Raising a 2-RDM bound without knowing the answer: 8 electrons in 7 orbitals of the molecule SC1=NC1

The molecule C₂H₃NS (SMILES SC1=NC1, with its heavy atoms numbered from the left). Bond lengths in Å: S–C2 1.69; S–H5 1.34. We keep 8 electrons in 7 localized RHF/6-31G orbitals, and freeze the other 30. Filled in the mean field: 1 = σ(S–C2), 2 = σ(S–H5), 3 = sp(S), 4 = p(S). Empty: 5 = σ*(S–H5), 6 = σ*(S–C2), 7 = outer p(S). Outer orbitals lie beyond the valence shells.

H = Σ h_pq E_pq + ½ Σ (pq|rs)(E_pq E_rs − δ_qr E_ps), where E_pq = a_p†a_q + b_p†b_q, and a and b annihilate up and down electrons. Our bounds are for this finite model, defined by these rounded integrals, with h_pq = h_qp, (pq|rs) = (qp|rs) = (rs|pq) and all others zero. Repulsion integrals under 15 were replaced by their mean field. All energies are in millihartree.
h11 = −3683, h22 = −3534, h33 = −3523, h44 = −3215, h55 = −2753, h66 = −2805, h77 = −2115, h12 = −167, h13 = −203, h15 = −40, h16 = −279, h23 = −223, h25 = −364, h26 = −59, h35 = −69, h36 = −118, h47 = 557, h56 = 33
(11|11) = 639, (11|22) = 358, (11|33) = 366, (11|44) = 394, (11|55) = 345, (11|66) = 549, (11|77) = 311, (22|22) = 607, (22|33) = 372, (22|44) = 388, (22|55) = 542, (22|66) = 360, (22|77) = 320, (33|33) = 581, (33|44) = 447, (33|55) = 382, (33|66) = 397, (33|77) = 361, (44|44) = 455, (44|55) = 372, (44|66) = 391, (44|77) = 362, (55|55) = 531, (55|66) = 348, (55|77) = 311, (66|66) = 521, (66|77) = 314, (77|77) = 322
(12|12) = 15, (13|13) = 20, (14|14) = 28, (16|16) = 130, (23|23) = 24, (24|24) = 27, (25|25) = 140, (26|26) = 18, (34|34) = 76, (35|35) = 45, (36|36) = 48, (37|37) = 22, (45|45) = 18, (46|46) = 21, (47|47) = 61, (56|56) = 16
(11|12) = 23, (11|13) = 25, (11|16) = −70, (11|25) = 63, (11|26) = 29, (11|36) = 68, (11|47) = −78, (11|56) = 18, (22|12) = 16, (22|15) = 28, (22|16) = 57, (22|23) = 34, (22|25) = −44, (22|26) = 16, (22|35) = 61, (22|47) = −70, (33|15) = −16, (33|16) = 82, (33|25) = 93, (33|26) = −16, (33|35) = −23, (33|36) = −17, (33|47) = −98, (33|56) = −28, (44|13) = 18, (44|16) = 58, (44|23) = 20, (44|25) = 72, (44|36) = 16, (44|47) = −91, (55|15) = 20, (55|16) = 54, (55|23) = 16, (55|25) = −61, (55|35) = 41, (55|47) = −68, (66|16) = −50, (66|25) = 66, (66|26) = 17, (66|36) = 41, (66|47) = −80, (77|16) = 44, (77|25) = 47, (77|47) = −51
(13|16) = 16, (13|35) = −15, (13|36) = 26, (14|34) = 22, (14|46) = 18, (16|25) = 23, (16|47) = −28, (23|25) = 15, (23|35) = 28, (23|36) = −17, (24|34) = 23, (24|45) = 19, (25|35) = −15, (25|47) = −37, (26|56) = 15, (34|37) = −28, (34|45) = 15, (34|46) = 16, (34|57) = −16, (34|67) = −17, (35|36) = −21

We want a good lower bound on the energy E of the lowest singlet, and will compare with a trial state only at the end. The variational 2-RDM (two-electron reduced density matrix) lower bound, or bootstrap, is a semidefinite program. Its unknowns are the one- and two-body moments (expectation values), and it minimizes ⟨H⟩ under conditions that the true state meets. The moments that it finds, the minimizer, need not be those of any state. They can be taken real, and averaged over spin rotations and the changes of orbitals' signs that leave H unchanged. We start with the sum rules ⟨N⟩ = 8, ⟨E_pq N⟩ = 8⟨E_pq⟩ and ⟨S²⟩ = 0, and with ⟨O†O⟩ ≥ 0 for every O that removes two electrons (the P condition), adds two (Q) or moves one (G). At each step we try further conditions, going on to larger ones, up to a limit, if none gains much. We shortlist them by their results, and from that list keep the cheapest that gains at least half as much as the best.

For orbital 1, say, α1 = a1†a1, β1 = b1†b1, α1′ = 1 − α1, n1 = E11, m1 = 2 − n1, S1 is its spin, and z1, s1 and d1 project on zero, single and double occupation. Numbers are computed in floating point unless they are called proved. Proved bounds are rounded outwards. Unproved energies and gains can be off by 1 in their last digit, as we round them so that they add up. Working uses the printed numbers, an expectation value given without working uses the unrounded moments, and a 0 may be a small number rounded.

Step 1. P, Q and G give −16747.192. We show a few of the moments, rounded, in units of 10⁻⁴.
moment | meaning | minimizer
n5 | electrons in σ*(S–H5) | 294
m2 | holes in σ(S–H5) | 251
n6 | electrons in σ*(S–C2) | 184
m2n5 | holes in σ(S–H5) times electrons in σ*(S–H5) | 482
m1n6 | holes in σ(S–C2) times electrons in σ*(S–C2) | 285
n5n6 | electrons in σ*(S–H5) times electrons in σ*(S–C2) | 163
S4·S7 | spin correlation of p(S) and outer p(S) | −17
S2·S5 | spin correlation of σ(S–H5) and σ*(S–H5) | −13
S1·S5 | spin correlation of σ(S–C2) and σ*(S–H5) | −11
E52² | a pair from σ(S–H5) to σ*(S–H5) | −2013
E61² | a pair from σ(S–C2) to σ*(S–C2) | −1564
E74² | a pair from p(S) to outer p(S) | −893

Erdahl's T1 condition is ⟨O†O + OO†⟩ ≥ 0 for any sum O of products of three annihilators. The three-body terms cancel. T2 is like T1, but for products of a creator followed by two annihilators. The negative eigenvalues of the whole T1 matrix, over spin orbitals, add up to −617 in those units, with most weight on products of the orbitals 256 (6%), 156 (6%), 125 (5%) and 347 (5%). Those of T2 add up to −3273, led by 5†16 (3%), 5†25 (2%), 6†16 (2%) and 2†15 (2%).

To find the numbered tests, we scan thousands of simple inequalities at the minimizer, and pick a few that it breaks, favouring short ones with a large estimated gain.

(1) The spin of outer p(S) can couple to p(S) only while that holds one electron, and S4·S7 is −¾ in a singlet and ¼ in a triplet. So S4·S7 ≥ −¾ s4.
⟨¾ s4 + S4·S7⟩ = ¾(19) + (−17) = −2.75, which is impossible.

Braces limit O to some orbitals. Three sets in braces give the orbitals for each of O's three factors. Doublet or quartet limits O to that spin. We can ask that a few orbitals have a positive reduced density matrix, with only the electron numbers and spins that the other orbitals can complete. Its higher moments are new unknowns, shared with any other condition on those orbitals.
A condition's cost is its number of Lagrange multipliers: one for an equation or inequality, and r(r + 1)/2 for each spin block with r rows, which makes 3724 for P, Q and G. Its least eigenvalue is that of its matrix at the current minimizer, in the moments' units, with a row for each distinct product of operators. Its gain is the rise in the bound when we add it and solve again. A density matrix has a row for each allowed state. Higher moments are chosen to make the least eigenvalue as large as possible, even where kept conditions share them.
To search for good orbitals for a type of condition, we estimate the gains of many choices, solve with up to three of the most promising, and list the best. Other candidates may just take the orbitals of a numbered test. In all we solve with 15 conditions, and list 6.
condition | cost | least eigenvalue | gain
(1) for every choice of orbitals | 42 | – | 0.030
density matrix of {1,2,5} | 105 | −1.9 | 0.216
quartet T2 on {1,2,5}†{1,5,6}{2,5,6} | 171 | −16 | 0.132
T2 on {1,5,6}†{1,2}{5,6} | 378 | −10 | 0.112
T2 on {1,2,5} | 423 | −14 | 0.087
T1 on {1,2}{1,3,5,6}{2,3,5,6} | 573 | −24 | 0.463
We keep T1 on {1,2}{1,3,5,6}{2,3,5,6}, and the bound rises to −16746.729.

Step 2. From here on we mostly pick moments that have changed a lot, or that a test below depends on.
moment | meaning | last minimizer | minimizer
z4 | p(S) empty | 29 | 30
m1m2 | holes in σ(S–C2) times holes in σ(S–H5) | 116 | 43
m2n6 | holes in σ(S–H5) times electrons in σ*(S–C2) | 143 | 71
m3m4 | holes in sp(S) times holes in p(S) | 33 | 29
E54² | a pair from p(S) to σ*(S–H5) | −393 | −460

The negative eigenvalues of T1 add up to −391, led by 146 (7%), 457 (7%), 257 (6%) and 347 (6%). Those of T2 add up to −2218, led by 2†47 (3%), 4†25 (3%), 7†16 (2%) and 4†47 (2%).

(2) W = 3 S4·S7 − S2·S4 vanishes unless p(S) has an unpaired electron. If only orbital 7 has one too, W ≥ −9/4, and if only 2 has, W ≥ −¼. If both have, W is ½ in the quartet and −½ ± ½√13 in the doublets. So, rounding down, W ≥ −(19/8) s4.
⟨(19/8) s4 + 3 S4·S7 − S2·S4⟩ = (19/8)(16) + 3(−16) − 7 = −17, which is impossible.

(3) An odd number of electrons in sp(S), p(S) and outer p(S) leaves a net spin. With Y = m3 + m4 − n7 − 1 and T = S3 + S4 + S7, Y + 2Tz is odd, so its square is at least 1, and averaging over rotations gives 3Y² + 4T² ≥ 3.
⟨Y²⟩ = ⟨1 − m3 − m4 + 3 n7 + 2 z3 + 2 z4 + 2 d7 + 2 m3m4 − 2 m3n7 − 2 m4n7⟩ = 10000 − 74 − 77 + 3(75) + 2(29) + 2(30) + 2(23) + 2(29) − 2(43) − 2(125) = 9960
⟨T²⟩ = ⟨¾ s3 + ¾ s4 + ¾ s7 + 2 S3·S4 + 2 S3·S7 + 2 S4·S7⟩ = ¾(17) + ¾(16) + ¾(29) + 2(0) + 2(0) + 2(−16) = 14.5
⟨3Y² + 4T² − 3⟩ = 3(9960) + 4(14.5) − 30000 = −62, which is impossible.

T2′ extends T2 by letting each of its two squares add its own single annihilators, on any of the same orbitals, to O.
We solve with 15 conditions, and list 8.
condition | cost | least eigenvalue | gain
(2) alone | 1 | – | 0.036
density matrix of {3,4,7} | 105 | −0.38 | 0.125
(2) for every choice of orbitals | 210 | – | 0.041
T2 on {1,2,3,4,6}†{7}{3,4} | 265 | −8.4 | 0.105
T2′ on {3,4,7} | 606 | −4.5 | 0.080
quartet T2 on {2,3,4,5}†{2,4,5,7}{3,4,5,7} | 820 | −10 | 0.283
density matrix of {3,4,5,7} | 902 | −0.27 | 0.266
T1 on {3,4,7}{3,5,7}{2,3,4,6} | 1126 | −9.1 | 0.253
We keep quartet T2 on {2,3,4,5}†{2,4,5,7}{3,4,5,7}, and the bound rises to −16746.446.

Step 3. The unit is now 10⁻⁵.
moment | meaning | last minimizer | minimizer
n7 | electrons in outer p(S) | 750 | 683
S2·S4 | spin correlation of σ(S–H5) and p(S) | 65 | 6
S2·S7 | spin correlation of σ(S–H5) and outer p(S) | −97 | −13
S4·S7 | spin correlation of p(S) and outer p(S) | −159 | −169
E65 | an electron from σ*(S–H5) to σ*(S–C2) | −346 | −424

The negative eigenvalues of T1 add up to −2499, led by 357 (10%), 347 (10%), 146 (5%) and 447 (5%). Those of T2 add up to −13887, led by 7†16 (3%), 6†47 (3%), 7†47 (3%) and 6†16 (2%).

(4) An odd number of electrons in σ(S–C2) leaves a net spin. With Y = m1 − 1 and T = S1 + 2 S4 + 2 S7, Y + 2Tz is odd, so 3Y² + 4T² ≥ 3.
⟨Y²⟩ = ⟨1 − m1 + 2 z1⟩ = 100000 − 1409 + 2(609) = 99809
⟨T²⟩ = ⟨¾ s1 + 3 s4 + 3 s7 + 4 S1·S4 + 4 S1·S7 + 8 S4·S7⟩ = ¾(191) + 3(234) + 3(223) + 4(19) + 4(−31) + 8(−169) ≈ 114
⟨3Y² + 4T² − 3⟩ = 3(99809) + 4(114) − 300000 = −117, which is impossible.

(5) This tests the amplitude for moving two electrons from sp(S) and σ*(S–C2) to p(S) and outer p(S) with the T2 operators u = b7†a3a7, v = b4†a3a4, w = b6†a4a7 and x = b4†a1a4, writing (u,v) for ⟨u†v + vu†⟩.
(u,u) = ⟨α3α7β7′ + α3′α7′β7⟩ = ⟨½ n7 − d7 + ⅔ S3·S7⟩ = ½(683) − 230 + ⅔(−1) ≈ 111
(v,v) = ⟨α3α4β4′ + α3′α4′β4⟩ = ⟨½ m4 − z4 + ⅔ S3·S4⟩ = ½(781) − 274 + ⅔(2) ≈ 118
(w,w) = ⟨α4β6′α7 + α4′β6α7′⟩ = ⟨½ n7 + ¼ m4n6 − ¼ m4n7 − ¼ n6n7 + ⅓ S4·S6 + ⅓ S4·S7 + ⅓ S6·S7⟩ = ½(683) + ¼(651) − ¼(1124) − ¼(565) + ⅓(−24) + ⅓(−169) + ⅓(35) ≈ 29.3
(x,x) = ⟨α1α4β4′ + α1′α4′β4⟩ = ⟨½ m4 − z4 + ⅔ S1·S4⟩ = ½(781) − 274 + ⅔(19) ≈ 129
(u,v) = ⟨−a4†b7†b4a7⟩ = ⟨⅔ S4·S7⟩ = ⅔(−169) ≈ −113
(u,w) = ⟨−a4†b7†b6a3⟩ = ⟨−⅓ E43E76 − ⅙ E73E46⟩ = −⅓(196) − ⅙(−49) ≈ −57
(u,x) = 0
(v,w) = ⟨a7†b4†b6a3⟩ = ⟨⅙ E43E76 + ⅓ E73E46⟩ = ⅙(196) + ⅓(−49) ≈ 16.3
(v,x) = ⟨−a3†a1α4′ + a3†a1β4′⟩ = ⟨⅙ E31m4 − ⅓ E34E41⟩ = ⅙(7) − ⅓(−22) = 8.5
(w,x) = ⟨a7†b4†b6a1⟩ = ⟨⅙ E41E76 + ⅓ E71E46⟩ = ⅙(40) + ⅓(68) ≈ 29.3
For O = 4u + 3v + 3w − x, (O,O) = 16(111) + 9(118) + 9(29.3) + 129 + 24(−113) + 24(−57) − 8(0) + 18(16.3) − 6(8.5) − 6(29.3) ≈ −783, which is impossible.

We solve with 22 conditions, and list 12.
condition | cost | least eigenvalue | gain
(5) alone | 1 | – | 0.015
(5) with any coefficients | 10 | −23 | 0.022
(4) for every choice of orbitals | 105 | – | 0.002
density matrix of {1,4,7} | 105 | −1.2 | 0.006
quartet T2 on {1,4,6,7}†{4,7}{1,3,6,7} | 406 | −49 | 0.090
T2 on {4,6,7} | 423 | −35 | 0.009
T1 on {1,3,4}{1,3,4}{5,6,7} | 423 | −69 | 0.096
T2′ on {4,6,7} | 606 | −35 | 0.009
T2 on {4,6,7}†{4,7}{1,3,4,6} | 1266 | −75 | 0.097
density matrices of {2,3,5,6} and {3,4,6,7} | 1804 | −2.3 | 0.343
quartet T2 on {1,3,4,5,6,7}†{1,4,6,7}{3,4,6,7} | 1830 | −84 | 0.190
T1 on {1,2,3,4,5,6} | 2695 | −58 | 0.248
We keep the density matrices of {2,3,5,6} and {3,4,6,7}, and the bound rises to −16746.103.

Step 4. The unit is now 10⁻⁴.
moment | meaning | last minimizer | minimizer
m1n5 | holes in σ(S–C2) times electrons in σ*(S–H5) | 82 | 50
n5n6 | electrons in σ*(S–H5) times electrons in σ*(S–C2) | 94 | 60
E41E76 | electrons from σ(S–C2) to p(S) and from σ*(S–C2) to outer p(S) | 4 | −3
E71E46 | electrons from σ(S–C2) to outer p(S) and from σ*(S–C2) to p(S) | 7 | −2
E72E54 | electrons from σ(S–H5) to outer p(S) and from p(S) to σ*(S–H5) | −478 | −494

The negative eigenvalues of T1 add up to −157, led by 357 (10%), 257 (6%), 367 (6%) and 146 (6%). Those of T2 add up to −852, led by 6†17 (3%), 7†16 (3%), 6†16 (3%) and 6†47 (3%).

(6) This tests the amplitude for moving a pair from σ(S–C2) to σ*(S–C2) with the T2 operators u = b6†b4a6, v = b6†a1b7, w = a7†a1a6 and x = b1†a6b7.
(u,u) = ⟨β4α6β6′ + β4′α6′β6⟩ = ⟨½ n6 − d6 − ⅔ S4·S6⟩ = 9
(v,v) = ⟨α1β6′β7 + α1′β6β7′⟩ = ⟨½ n7 + ¼ m1n6 − ¼ m1n7 − ¼ n6n7 + ⅓ S1·S6 − ⅓ S1·S7 − ⅓ S6·S7⟩ = 79
(w,w) = ⟨α1α6α7′ + α1′α6′α7⟩ = ⟨½ n6 − ¼ m1n6 + ¼ m1n7 − ¼ n6n7 + ⅓ S1·S6 − ⅓ S1·S7 − ⅓ S6·S7⟩ = 13
(x,x) = ⟨β1′α6β7 + β1α6′β7′⟩ = ⟨1 − ½ m1 − ½ n6 − ½ n7 + ¼ m1n6 + ¼ m1n7 + ¼ n6n7 + ⅓ S1·S6 − ⅓ S1·S7 − ⅓ S6·S7⟩ = 9892
(u,v) = ⟨−a1†b7†b4a6⟩ = ⟨−⅙ E14E76 − ⅓ E74E16⟩ = 22
(u,w) = ⟨a7†b4†b6a1⟩ = ⟨⅙ E41E76 + ⅓ E71E46⟩ = −1
(u,x) = ⟨b6†b7†b4b1⟩ = ⟨⅙ E61E74 − ⅙ E71E64⟩ = 146
(v,w) = ⟨a7†b7†b6a6⟩ = ⟨½ E76²⟩ = 11
(v,x) = ⟨−a6†b6†b1a1⟩ = ⟨−½ E61²⟩ = 773
(w,x) = ⟨−a7†b7†b1a1⟩ = ⟨−½ E71²⟩ = −20
For O = 18u − 16v + 13w + x, (O,O) = 324(9) + 256(79) + 169(13) + 9892 − 576(22) + 468(−1) + 36(146) − 416(11) − 32(773) + 26(−20) = −2487, which is impossible.

We solve with 10 conditions, and list 6.
condition | cost | least eigenvalue | gain
(6) alone | 1 | – | 0.004
(6) with any coefficients | 10 | −3.6 | 0.005
quartet T2 on {1,2,3,5,6}†{1,5,6,7}{4,5,6,7} | 1275 | −3.6 | 0.032
T1 on {1,2,6}{1,3,4,5,6}{2,3,4,5,6} | 2143 | −4.5 | 0.214
T1 on {1,2,3,4,5,6} | 2695 | −4.7 | 0.230
T2′ on {1,3,5,6} | 2928 | −2.2 | 0.030
We keep T1 on {1,2,6}{1,3,4,5,6}{2,3,4,5,6}, and the bound rises to −16745.889.

Step 5.
moment | meaning | last minimizer | minimizer
n7 | electrons in outer p(S) | 68 | 67
m1m4 | holes in σ(S–C2) times holes in p(S) | 33 | 23
n5n6 | electrons in σ*(S–H5) times electrons in σ*(S–C2) | 60 | 46
S4·S7 | spin correlation of p(S) and outer p(S) | −18 | −19
E43² | a pair from sp(S) to p(S) | 31 | 28

The negative eigenvalues of T2 add up to −599, led by 7†47 (3%), 4†35 (3%), 6†17 (3%) and 3†16 (2%).

(7) This tests the amplitude for moving two electrons from p(S) and σ*(S–H5) to sp(S) and outer p(S) with the T2 operators u = b7†a4a7, v = b5†a3a7 and w = b6†a3a7.
(u,u) = ⟨α4α7β7′ + α4′α7′β7⟩ = ⟨½ n7 − d7 + ⅔ S4·S7⟩ = 0
(v,v) = ⟨α3β5′α7 + α3′β5α7′⟩ = ⟨½ n7 + ¼ m3n5 − ¼ m3n7 − ¼ n5n7 + ⅓ S3·S5 + ⅓ S3·S7 + ⅓ S5·S7⟩ = 42
(w,w) = ⟨α3β6′α7 + α3′β6α7′⟩ = ⟨½ n7 + ¼ m3n6 − ¼ m3n7 − ¼ n6n7 + ⅓ S3·S6 + ⅓ S3·S7 + ⅓ S6·S7⟩ = 33
(u,v) = ⟨−a3†b7†b5a4⟩ = ⟨−⅓ E34E75 − ⅙ E74E35⟩ = −3
(u,w) = ⟨−a3†b7†b6a4⟩ = ⟨−⅓ E34E76 − ⅙ E74E36⟩ = −1
(v,w) = ⟨b6†b5α3′ − b6†b5α7⟩ = ⟨⅓ E65m3 − ⅓ E65n7 − ⅙ E63E35 − ⅙ E75E67⟩ = −13
For O = 12u + v + w, (O,O) = 144(0) + 42 + 33 + 24(−3) + 24(−1) + 2(−13) = −47, which is impossible.

We solve with 8 conditions, and list 4.
condition | cost | least eigenvalue | gain
(7) alone | 1 | – | 0.004
T2 on {1,2,3,5} | 2380 | −1.1 | 0.020
quartet T2 on {1,2,3,5,6}†{3,4,5,6,7}{1,2,4,5,6,7} | 5050 | −3.4 | 0.163
T2 on {1,2,3,5,6}†{4,6,7}{1,3,4,7} | 6085 | −3.9 | 0.029
We keep quartet T2 on {1,2,3,5,6}†{3,4,5,6,7}{1,2,4,5,6,7}, and the bound rises to −16745.726.

Step 6.
moment | meaning | last minimizer | minimizer
m1n7 | holes in σ(S–C2) times electrons in outer p(S) | 24 | 10
m4n6 | holes in p(S) times electrons in σ*(S–C2) | 55 | 32
n6n7 | electrons in σ*(S–C2) times electrons in outer p(S) | 40 | 20
E54² | a pair from p(S) to σ*(S–H5) | −276 | −290
E51E62 | electrons from σ(S–C2) to σ*(S–H5) and from σ(S–H5) to σ*(S–C2) | 251 | 213

The negative eigenvalues of T1 add up to −25, led by 367 (22%), 357 (21%), 447 (9%) and 366 (9%). Those of T2 add up to −150, led by 4†35 (5%), 4†36 (5%), 2†25 (4%) and 4†25 (3%).

We solve with 13 conditions, and list 9.
condition | cost | least eigenvalue | gain
T2 on {4,7}†{4,7}{2,3,5} | 378 | −1.3 | 0.007
density matrices of {1,2,3}, {1,2,4}, {1,2,5} and {1,2,6} | 420 | −0.06 | 0.007
T2 on {2,4,5,7} | 2380 | −1.1 | 0.003
T2 on {1,2,3,5,6}†{4,6,7}{1,3,4,7} | 6085 | 0.23 | 0.000
all of T1 | 6958 | −2.6 | 0.060
quartet T2 on {1,2,3,4,5,6}†{1,3,4,5,6,7}{2,3,4,5,6,7} | 8001 | −1.9 | 0.062
quartet T2 | 10878 | −2.8 | 0.085
T2 on {1,2,3,4,5,6}†{1,2,3,4}{2,3,5,6} | 17277 | −0.74 | 0.026
T2 on {1,2,3,4,5,6,7}†{1,2,3,5}{1,3,4,5,6,7} | 45402 | −2.8 | 0.158
The last addition has cut the gain of T2 on {1,2,3,5,6}†{4,6,7}{1,3,4,7} from 0.029 to 0.000. We keep quartet T2, and the bound rises to −16745.641.

We stop here, at our limit of six steps.

How much is still missing? The bound has risen by 1.551, while the sum of T2's negative eigenvalues, in units of 10⁻⁴, has gone from −3273 to −42. But that sum can't see what T2 itself misses, so a small one doesn't mean a small gap. To know, we need an upper bound.
A configuration lists the number of electrons in each orbital. The upper bound comes from a trial state, here the lowest singlet eigenvector, at −16745.343. Its main configurations, with their weights rounded down, are 2222000 97.4%, 2022200 0.99%, 0222020 0.57%, 2220002 0.17%, 2121101 0.15%, 2112200 0.12%. So the gap was 1.849 and is now 0.298, with 84% of it closed.

These six additions cost 21268. Leaving out each addition in turn would lose 0.000, 0.000, 0.075, 0.135, 0.000 and 0.085. So quartet T2 on {1,2,3,5,6}†{3,4,5,6,7}{1,2,4,5,6,7}, for one, could now be dropped. For comparison, P, Q and G would leave 0.585 with all of T1 at a cost of 6958, or 0.032 with all of T2′ at a cost of 74781.

For the conditions that we kept, the Lagrange multipliers write H as a constant plus terms with nonnegative expectation values (a sum-of-squares certificate, too long to print). Rounding them and the trial state, checking in exact arithmetic and rounding the result outwards proves −16745.642 ≤ E ≤ −16745.343.
Evaluating the certificate in the trial state shows where the remaining gap is, rounded so as to add up: 0.003 in P, 0.023 in Q, 0.124 in G, 0.038 in the density matrices of {2,3,5,6} and {3,4,6,7}, 0.027 in T1 on {1,2,6}{1,3,4,5,6}{2,3,4,5,6} and 0.083 in quartet T2. The other conditions have under 0.001 each.